Moment hierarchy for the spin-1/2 XYZ model in a field on the stacked honeycomb lattice, J = (−1, 0.5), η = 0.5, Δ = −0.3, h = 1

Spins 1/2 with Pauli matrices X, Y, Z sit on the infinite stacked honeycomb lattice (identical layers directly above each other). Its 3D cell has two sites (A1, A2), and A2(−1,0,0) is A2 shifted by (−1,0,0) cells. Each cell's five bonds form two symmetry classes:
class 1, J₁ = −1: A1–A2, A1–A2(−1,0,0), A1–A2(0,−1,0) (in a layer, making sheets)
class 2, J₂ = 0.5: A1–A1(0,0,1), A2–A2(0,0,1) (between layers, making chains)
H = Σ J (XᵢXⱼ + η YᵢYⱼ + Δ ZᵢZⱼ) − h Σ Zᵢ counts each bond once, with η = 0.5, Δ = −0.3 and h = 1. Bound the ground-state energy per site, e.

Bounds and proved ranges are rounded outwards (lower ends down, upper ends up). Gaps and percentages come from the printed numbers.

Let x₁, x₂ be the means of ⟨XX⟩ over each class, y₁, y₂ those of ⟨YY⟩ over each class, z₁, z₂ those of ⟨ZZ⟩ over each class and m that of ⟨Z⟩ over the sites. Then e = −1.5 x₁ + 0.5 x₂ − 0.75 y₁ + 0.25 y₂ + 0.45 z₁ − 0.15 z₂ − m. Let each bond take the field 0.25 |J| from each end. One bond splits into blocks with ZZ = −1 and 1, with levels −1.8, 1.2, 0.3 ± √0.5 in class 1; −0.6, 0.9, −0.15 ± √0.125 in class 2. Term by term, e ≥ −(3/2) × 1.8 − 0.6 = −3.3000.

Any state bounds e from above. These repeat a unit along the given cell vectors, perhaps with commuting or disjoint gates on top, so that interval arithmetic can evaluate them on the infinite lattice.
optimized unit | repeated by | e ≤
four unentangled spins | (1,0,0) (0,1,0) (0,0,2) | −2.1086
four spins with 10 commuting gates exp(−iθSᶻSᶻ), one a bond, in local axes | (1,0,0) (0,1,0) (0,0,2) | −2.1755
two 10-site clusters | (2,−1,−2) (1,0,2) (1,−2,0) | −2.1583
one 16-site cluster joined by four 4-site gates | (1,0,2) (1,0,−2) (1,−2,0) | −2.1770

The matrix ⟨P†Q⟩ over any list of operators is positive semidefinite in every state. A ground state averaged over symmetries keeps its energy, so entries can be equated under translations and 24 point operations, and many vanish or coincide by spin symmetries and time reversal. Optimizing over the remaining entries, or moments, is a semidefinite program, whose dual certificate is verified in interval arithmetic. The list is centred on A1, with 1 included, and reach is the sum of an operator's sites' distances from the centre, in bonds. For example, with A1, A2, A1(0,0,1), A2(−1,0,0) as sites 0 to 3, the matrix's real part includes
P \ Q | X₀ | X₁ | X₂ | iZ₀Y₂ | iZ₀Y₃
X₀ | 1 | x₁ | x₂ | y₂ | y₁
X₁ | x₁ | 1 | ⟨X₁X₂⟩ | 0 | 0
X₂ | x₂ | ⟨X₁X₂⟩ | 1 | −z₂ | 0
iZ₀Y₂ | y₂ | 0 | −z₂ | 1 | ⟨Y₂Y₃⟩
iZ₀Y₃ | y₁ | 0 | 0 | ⟨Y₂Y₃⟩ | 1

rung | operators added (how many) | moments | e ≥ | relative gap to −2.1770 | seconds
1 | X, Y, Z to reach 1 (18); H's own bond strings to reach 1 (15) | 27 | −2.2827 | 4.9% | <0.1
2 | X, Y, Z to reach 2 (60); H's own bond strings to reach 3 (75) | 282 | −2.2741 | 4.5% | 0.1
3 | other Pauli strings on bonds to reach 1 (30) | 316 | −2.2007 | 1.1% | 0.2
4 | products of spins two steps apart to reach 2 (216) | 996 | −2.1864 | 0.43% | 1
5 | X, Y, Z to reach 3 (147); other Pauli strings on bonds to reach 3 (150); three-spin products to reach 2 (270) | 2901 | −2.1810 | 0.18% | 15
Three-spin products live on connected triples.

Starting from rung 4's −2.1864, each group of operators is either dropped or extended by one shell, and the extensions' gains were used to choose rung 5:
operators | e ≥ if dropped | next reach (how many) | moments | e ≥ if extended
X, Y, Z | −2.1902 | 3 (147) | 1414 | −2.1853
H's own bond strings | −2.1941 | 5 (225) | 2040 | −2.1855
other Pauli strings on bonds | −2.1920 | 3 (150) | 1503 | −2.1842
products of spins two steps apart | −2.2007 | not run | – | –
three-spin products | absent | 2 (270) | 1303 | −2.1827
Dropping products of spins two steps apart costs most, 0.0143 or 152% of that rung's gap. Of the extensions that were run, that of three-spin products gains most, 0.0037 or 39% of that rung's gap. Adding other Pauli strings on bonds gained 0.0734 at first, but only 0.0056 of that is lost by dropping them now.

Rung 5 raises the −3.3000 found by hand to −2.1810, with a separate certificate that isn't printed. So −2.1810 ≤ e ≤ −2.1770, which is 0.0684 to 0.0724 below the unentangled state's −2.1086. Diagonalizing 16 sites with periods (1,0,2) (1,0,−2) (1,−2,0) gives an uncertified −2.1795. Minimizing and maximizing a mean under rung 4 and e ≤ −2.1770 bounds it too.
symmetry-averaged mean | rung 5, uncertified | best trial state | proved range
x₁ | 0.923 | 0.927 | 0.876 to 0.951
x₂ | −0.910 | −0.916 | −0.943 to −0.850
y₁ | 0.133 | 0.122 | not run
y₂ | −0.019 | −0.007 | not run
z₁ | −0.086 | −0.078 | not run
z₂ | 0.027 | 0.033 | not run
m | 0.195 | 0.195 | 0.131 to 0.254
XX on A1–A2(0,0,1) (2 steps) | −0.911 | not run | −0.944 to −0.851
XX on A1–A1(1,0,0) (2 steps) | 0.912 | not run | 0.853 to 0.944
XX on A1–A2(1,−1,0) (3 steps) | 0.911 | not run | 0.814 to 0.958
XX on A1–A1(1,0,1) (3 steps) | −0.911 | not run | not run
XX on A1–A2(1,−1,1) (4 steps) | −0.912 | not run | not run

At other values of h, rung 4 and a state with commuting gates, its repeating unit and angles chosen afresh for each row, give these bounds, beside some of the rung's uncertified means:
h | e ≥ | e ≤ | relative gap | m | XX on A1–A2(0,0,1)
0.25 | −2.0977 | −2.0848 | 0.62% | 0.05 | −0.93
0.5 | −2.1150 | −2.1029 | 0.58% | 0.09 | −0.92
0.75 | −2.1445 | −2.1331 | 0.53% | 0.14 | −0.92
1.25 | −2.2407 | −2.2304 | 0.46% | 0.24 | −0.89
1.5 | −2.3076 | −2.2979 | 0.42% | 0.29 | −0.87
2 | −2.4802 | −2.4719 | 0.34% | 0.40 | −0.81